Casimir inequalities for the spin-(½, 1, ½, ½) Heisenberg chain of linked three-pointed stars

Each cell n ∈ ℤ has spins aₙ, bₙ, cₙ and dₙ of lengths ½, 1, ½ and ½ (ħ = 1), and

H = Σₙ [−aₙ·bₙ − bₙ·cₙ − bₙ·dₙ + dₙ·aₙ₊₁].

Bound the ground-state energy per cell, e, in exact rationals by adding angular momenta.

Bounds and percentage ranges are rounded outwards (lower ends down, upper ends up). The gap and percentages come from the printed bounds.

Averaged over n, let x = ⟨aₙ·bₙ + bₙ·dₙ⟩/2, y = ⟨bₙ·cₙ⟩ and z = ⟨dₙ·aₙ₊₁⟩, so that e = −2x − y + z. A block here is two groups of spins, with one coupling inside each and one between them. The pairs in a group of total length A add up to [A(A + 1) − Σs(s + 1)]/2, and groups of lengths A ≥ B have a scalar product in [−B(A + 1), AB]. A block's lowest level, averaged over its images under the lattice's symmetries, is a linear inequality on the means, and a linear program combines these.

Single bonds give x ≤ 1/2, y ≤ 1/2 and z ≥ −3/4, so e ≥ −1 − 1/2 − 3/4 = −9/4 = −2.25. Such blocks of three, four, five or six gain nothing in x, y and z alone.

All two-group blocks of up to six among seven consecutive spins (ordered a₁, b₁, c₁, d₁, a₂, …), with 16 unknowns, stay at −9/4.

From above, take products of blocks in which two groups at full length are coupled to their least total spin. The projection theorem gives the moments, and a bond between blocks has their product. Periods of 1 and 2 cells were searched.
- Single spins, repeated every two cells: point a₁, b₁, c₁, d₁ up and a₂, b₂, c₂, d₂ down. Then x = 1/2, y = 1/2 and z = −1/4, so e ≤ −7/4 = −1.75.
- Pairs: nothing lower was found.
- Up to five spins: nothing lower was found.

Numerically, weighted clusters of 11 spins certify e ≥ −1.925 (0.3 s for the best cluster tried), and a matrix-product state of bond dimension 32 certifies e ≤ −1.913 (1 s). The gap between the rational bounds −9/4 and −7/4 is 0.500, about 26% of |e| ≈ 1.913. By the numerical bounds, the rational lower bound's own error is 65 to 68% of that gap.

The matrix-product state has x = 0.4509, y = 0.4983 and z = −0.5132 (uncertified). Its excess over −9/4 is the sum of each inequality's slack times its multiplier:

inequality | slack | multiplier | product
x ≤ 1/2 | 0.0491 | 2 | 0.0982
y ≤ 1/2 | 0.0017 | 1 | 0.0017
z ≥ −3/4 | 0.2368 | 1 | 0.2368

These products, from the rounded means, add up to 0.3367.